Intermediate Hamiltonians for an ion with a frozen exponential core

In the continuum in three dimensions, H = −½∇² + V(r) in atomic units, with V(r) = −2/r − 2(1/r + 1)e^(−2r). Bound the lowest level E with ℓ = 2 and with ℓ = 3, by splitting off a solvable Coulomb Hamiltonian H₀ and projecting the rest on N functions. Errors, in brackets, are relative to the binding energy.

Bounds are rounded outwards (lower ones down, upper ones up), and the Sturmians' κ and Z in the safe direction. Errors come from the printed numbers.

Write H = H₀ + W with W > 0. By Cauchy–Schwarz, W ≥ Σ|i⟩(B⁻¹)ᵢⱼ⟨j| for any N functions, where Bᵢⱼ = ⟨i|1/W|j⟩. Bazley takes H₀'s lowest eigenstates, so the levels are bounded below by those of an N×N matrix, but capped at the first level of H₀ that is left out. Ritz's upper bound uses ⟨i|W|j⟩ in place of B⁻¹. Integrals and eigenvalues are enclosed in interval arithmetic, and errors are measured from the middle of a validated node count's interval. The tables give that matrix's lowest eigenvalue, the cap, and the resulting bounds.

For ℓ = 2, −0.22848022 < E < −0.22848021, and the next level is between −0.1281671 and −0.1281670. The base potential −4/r leaves W = 2/r + (−2/r − 2)e^(−2r). H₀'s levels begin −8/9, −0.5 and −0.32, and its first two reduced radial functions are r³e^(−4r/3) and (1 − r/3)r³e^(−r). In the first, ⟨1/W⟩ ≈ 1.358473, whose inverse 0.736121 replaces ⟨W⟩ = 673784/823543 ≈ 0.818153. For N = 2, with normalized functions, B ≈ [[1.358473, −0.3994005], [−0.3994005, 2.640234]] and B⁻¹ ≈ [[0.770384, 0.116540], [0.116540, 0.396384]].
N | matrix's lowest | cap | lower | Ritz | lower, next level
1 | −0.1528 | −0.5 | −0.500 (119%) | −0.070 (69%) | −0.500 (290%)
2 | −0.227838 | −0.32 | −0.320 (40%) | −0.2264 (0.91%) | −0.320 (150%)
3 | −0.228595 | −2/9 | −0.22860 (0.052%) | −0.22834 (0.061%) | −0.223 (74%)
4 | −0.228595 | −8/49 | −0.22860 (0.052%) | −0.22834 (0.061%) | −0.164 (28%)
6 | −0.228595 | −8/81 | −0.22860 (0.052%) | −0.22835 (0.057%) | −0.128238 (0.055%)
The cap sets the lower bound on E at N = 1 and 2.

The deeper base −5.9/r, tuned for N = 6, has the levels −3481/1800, −1.0878125 and −0.6962. In its lowest state, ⟨1/W⟩ ≈ 0.478928, whose inverse 2.08800 replaces ⟨W⟩ ≈ 2.33286. For N = 2, with normalized functions, B ≈ [[0.478928, −0.138387], [−0.138387, 0.919722]] and B⁻¹ ≈ [[2.18290, 0.328453], [0.328453, 1.13671]].
N | matrix's lowest | cap | lower | Ritz | lower, next level
1 | 0.1541 | −1.0878125 | −1.088 (376%) | 0.399 (275%) | −1.088 (749%)
2 | −0.1944 | −0.6962 | −0.697 (205%) | −0.176 (23%) | −0.697 (444%)
3 | −0.22726 | −3481/7200 | −0.484 (112%) | −0.2260 (1.1%) | −0.484 (278%)
4 | −0.2285187 | −3481/9800 | −0.356 (56%) | −0.228425 (0.024%) | −0.356 (178%)
6 | −0.2285222 | −0.214877 | −0.228523 (0.019%) | −0.228432 (0.021%) | −0.215 (68%)
The cap sets the lower bound on E at N = 1, 2, 3 and 4.

Bound Coulomb states are not complete, but the Sturmians Sₙ, which are r³ e^(−κr) times Laguerre polynomials orthonormal in the weight 1/r, are. With a base −Z/r, they make H₀ + ½κ² diagonal, with entries κ(n + 3) − Z for n = 0, 1, …. Projecting W on Sₙ/r then proves E ≥ −½κ² if that diagonal plus B⁻¹ is positive, and no omitted entry is negative. Any Z ≥ 4 keeps W positive, and Z is taken about as large as the omitted entries allow. The Ritz column uses its own κ, at which −½κ² is its result. For N = 1, κ = 1 and Z = 4 give the entries −1 and 0, and B⁻¹ ≈ 1.91003 lifts the first to 0.91. For N = 2, κ = 0.8 and Z = 4 give the entries −1.6, −0.8 and 0. Then B ≈ [[0.511925, 0.0156030], [0.0156030, 0.523184]], and the sum [[0.355188, −0.0583099], [−0.0583099, 1.11311]] has determinant 0.39.
N | κ | Z | lower | Sturmian Ritz | time
1 | 1 | 4 | −0.500 (119%) | −0.22754 (0.41%) | 40 ms
2 | 0.8 | 4 | −0.320 (40%) | −0.22793 (0.24%) | 0.1 s
3 | 0.67623 | 4.05 | −0.22865 (0.074%) | −0.22816 (0.14%) | 0.2 s
4 | 0.676065 | 4.73 | −0.228532 (0.023%) | −0.22831 (0.074%) | 0.3 s
6 | 0.676001 | 6 | −0.2284887 (0.0037%) | −0.228437 (0.019%) | 0.7 s
From below, six Sturmians beat the best result with six bound states.

For ℓ = 3, −0.125145427 < E < −0.125145426, and the next level is between −0.08011104 and −0.08011103. With the base −4/r, H₀'s levels begin −0.5, −0.32 and −2/9, and its first two reduced radial functions are r⁴e^(−r) and (1 − r/5)r⁴e^(−4r/5). In the first, ⟨1/W⟩ ≈ 2.258004, whose inverse 0.442869 replaces ⟨W⟩ = 253/512 ≈ 0.494141. For N = 2, with normalized functions, B ≈ [[2.258004, −0.6588809], [−0.6588809, 3.941741]] and B⁻¹ ≈ [[0.465578, 0.0778236], [0.0778236, 0.266704]].
N | matrix's lowest | cap | lower | Ritz | lower, next level
1 | −0.0571 | −0.32 | −0.320 (156%) | −0.005 (96%) | −0.320 (299%)
2 | −0.12225 | −2/9 | −0.223 (78%) | −0.1197 (4.4%) | −0.223 (178%)
3 | −0.125144662 | −8/49 | −0.164 (31%) | −0.125113 (0.026%) | −0.1633 (104%)
4 | −0.12515106 | −1/8 | −0.1251511 (0.0045%) | −0.1251377 (0.0062%) | −0.1250 (56%)
6 | −0.12515106 | −0.08 | −0.1251511 (0.0045%) | −0.1251378 (0.0061%) | −0.0801158 (0.0059%)
The cap sets the lower bound on E at N = 1, 2 and 3.

The deeper base −5/r, tuned for N = 6, has the levels −25/32, −0.5 and −25/72. In its lowest state, ⟨1/W⟩ ≈ 1.207494, whose inverse 0.828161 replaces ⟨W⟩ ≈ 0.921746. For N = 2, with normalized functions, B ≈ [[1.207494, −0.3496247], [−0.3496247, 2.103497]] and B⁻¹ ≈ [[0.870032, 0.144609], [0.144609, 0.499434]].
N | matrix's lowest | cap | lower | Ritz | lower, next level
1 | 0.0469 | −0.5 | −0.500 (300%) | 0.141 (213%) | −0.500 (524%)
2 | −0.1072 | −25/72 | −0.348 (178%) | −0.098 (22%) | −0.348 (334%)
3 | −0.124286 | −25/98 | −0.256 (105%) | −0.1236 (1.2%) | −0.256 (220%)
4 | −0.12514139 | −25/128 | −0.196 (57%) | −0.125132 (0.011%) | −0.196 (145%)
6 | −0.125146138 | −1/8 | −0.12514614 (0.00057%) | −0.12514457 (0.00068%) | −0.1250 (56%)
The cap sets the lower bound on E at N = 1, 2, 3 and 4.

With Sturmians, the entries are κ(n + 4) − Z. For N = 1, κ = 0.8 and Z = 4 give the entries −0.8 and 0, and B⁻¹ ≈ 1.98960 lifts the first to 1.2. For N = 2, κ = 0.667 and Z = 4 give the entries −1.332, −0.665 and 0.002. Then B ≈ [[0.5011744, 0.001901115], [0.001901115, 0.5032921]], and the sum [[0.663342, −0.00753712], [−0.00753712, 1.32195]] has determinant 0.88.
N | κ | Z | lower | Sturmian Ritz | time
1 | 0.8 | 4 | −0.320 (156%) | −0.1251400 (0.0043%) | 40 ms
2 | 0.667 | 4 | −0.223 (78%) | −0.1251411 (0.0035%) | 0.1 s
3 | 0.572 | 4 | −0.164 (31%) | −0.1251420 (0.0027%) | 0.2 s
4 | 0.5002936 | 4 | −0.1251469 (0.0012%) | −0.1251429 (0.0020%) | 0.3 s
6 | 0.50029147 | 5 | −0.12514578 (0.00028%) | −0.1251441 (0.0011%) | 0.6 s
From below, six Sturmians beat the best result with six bound states.